The monomer–dimer gas on a two-dimensional net with coordination 4 and 6

The infinite net has sites A to E in each cell (r₁,r₂). The bonds are A–B, A–B(−1,0), A–C, A–E(0,−1), B–C, B–C(1,0), B–D, B–E(0,−1), C–D, C–D(−1,0), C–E, D–E and their translates, where a bare letter means cell 0. Dimers cover bonds, no two sharing a site, with activity z = 2. Bound the pressure p = lim (ln Z)/N per site.

Bounds are rounded outwards (lower ones down, upper ones up). Gaps and percentages come from the printed numbers.

By Heilmann–Lieb the matching polynomial's roots are real, with squares x ≤ 4(6 − 1) = 20. So p is the mean of g(x) = ½ ln(1 + 2x), whose derivatives alternate in sign. By Godsil, ⟨xᵏ⟩ counts closed walks of length 2k on the tree of self-avoiding paths.

From A or D, the paths of 1, 2, … steps number 4, 18, 64, 218, 738, and the closed walks of 2, 4, … steps 4, 4² + 3×5 + 3 = 34, 4³ + 2×4×18 + 3×5² + 3² + 64 = 356, then 4080 and 49100.
From B or C, the paths of 1, 2, … steps number 6, 22, 74, 250, 848, and the closed walks of 2, 4, … steps 6, 6² + 4×3 + 2×5 = 58, 6³ + 2×6×22 + 4×3² + 2×5² + 74 = 640, then 7524 and 91824.
From E, the paths of 1, 2, … steps number 4, 16, 64, 220, 712, and the closed walks of 2, 4, … steps 4, 4² + 2×3 + 2×5 = 32, 4³ + 2×4×16 + 2×3² + 2×5² + 64 = 324, then 3664 and 43956.
With six rings of 3 bonds per cell, the mean first departs from that on the tree of all non-reversing paths at k = 3: 2352/5 − 6×6/5 = 2316/5.

For k = 0, 1, …, the moments mₖ = ⟨xᵏ⟩ begin 1, 24/5, 216/5, 2316/5, 26872/5, 325804/5, 4061964/5, 51633424/5. The means of (20 − x)xᵏ begin 76/5, 264/5, 2004/5, 19448/5, 211636/5, 2454116/5.

A Gauss, Radau or Lobatto rule replaces the spectrum by a few weighted nodes with the same moments up to order K, fixing none, one or both ends of x's range as nodes. The others are the roots of a polynomial that is orthogonal under the weight which vanishes at those ends. The rule integrates a Hermite interpolant of g, whose remainder has one sign, so rules with a node at 0 give lower bounds and the others upper bounds.
K = 1: Lobatto gives (19/25) g(0) + (6/25) g(20), so p ≥ 0.445.
   Gauss gives g(24/5), so p ≤ 1.181.
K = 2: Radau gives (7/15) g(0) + (8/15) g(9), so p ≥ 0.785.
   Radau gives (722/785) g(66/19) + (63/785) g(20) ≈ 0.9532 + 0.1490, so p ≤ 1.103.
K = 3: Lobatto gives 0.4122 g(0) + 0.5605 g(167/22) + (62/2275) g(20) ≈ 0 + 0.7802 + 0.0506, so p ≥ 0.830.
   Gauss, from the roots of 42x² − 533x + 744, gives 0.6627 g(1.597) + 0.33729 g(11.094) ≈ 0.4750 + 0.5302, so p ≤ 1.006.
K = 4: Radau, from the roots of 186x² − 3014x + 9177, gives (915/3059) g(0) + 0.459238 g(4.0641) + 0.241645 g(12.140) ≈ 0 + 0.508 + 0.390, so p ≥ 0.898.
   Radau, from the roots of 5163x² − 59312x + 69891, gives 0.6167 g(1.333) + 0.3746 g(10.15) + 0.008679 g(20) ≈ 0.401 + 0.573 + 0.016, so p ≤ 0.990.
K = 5: Lobatto, from the roots of 69891x² − 1056132x + 2868365, gives 0.2762 g(0) + 0.4481 g(3.550) + 0.2730 g(11.56) + 0.002663 g(20) ≈ 0 + 0.469 + 0.434 + 0.005, so p ≥ 0.908.
   Gauss, from the roots of 41175x³ − 813072x² + 3882553x − 2583804, gives 0.48534 g(0.79139) + 0.32849 g(6.2321) + 0.1862 g(12.72) ≈ 0.2303 + 0.4270 + 0.3049, so p ≤ 0.963.
K = 6: Radau, from the roots of 645951x³ − 15117294x² + 99181683x − 157066079, gives 0.2219 g(0) + 0.38348 g(2.3267) + 0.2463 g(7.979) + 0.14833 g(13.097) ≈ 0 + 0.3321 + 0.3486 + 0.2450, so p ≥ 0.925.
   Radau, from the roots of 19809614x³ − 369321661x² + 1616874402x − 947257981, gives 0.4565 g(0.6908) + 0.3312 g(5.606) + 0.2115 g(12.35) + 0.0008272 g(20) ≈ 0.1981 + 0.4144 + 0.3433 + 0.0015, so p ≤ 0.958.

Gaps are relative to the last row's midpoint, p ≈ 0.940, and some odd K are skipped.
K | p ≥ | p ≤ | gap/p
6 | 0.925 | 0.958 | 3.5%
7 | 0.928 | 0.949 | 2.2%
8 | 0.934 | 0.947 | 1.4%
10 | 0.9379 | 0.9426 | 0.50%
12 | 0.9391 | 0.9411 | 0.21%
These rules and 12 exact moments took 0.9 s. The Mayer series begins 24/5 − 216/5 + 3088/5 − 53744/5 ≈ −10170, with growing terms. At K = 8, knowing only x ≤ 40 gives p ≤ 0.948, and having no ceiling p ≤ 0.949, which multiply the gap by 1.1 and 1.2.

The covered share of the sites is ρ = ⟨zx/(1 + zx)⟩. Its derivatives in x alternate too, and the rules without the top node are Padé approximants. These are the first few.
ρ ≤ 24z/(5 + 24z) ≤ 0.9057
ρ ≥ 24z/(5 + 45z) ≥ 0.5052
ρ ≤ (1008z + 3720z²)/(210 + 2665z + 3720z²) ≤ 0.8275
ρ ≥ (4464z + 32160z²)/(930 + 15070z + 45885z²) ≥ 0.6410
ρ ≤ (988200z + 10619928z² + 12919020z³)/(205875 + 4065360z + 19412765z² + 12919020z³) ≤ 0.7807
K = 12 gives 0.7264 ≤ ρ ≤ 0.7355. The Bethe approximation, which ignores rings, gives p ≈ 0.9452, and that lies 0.44% of p above the upper bound.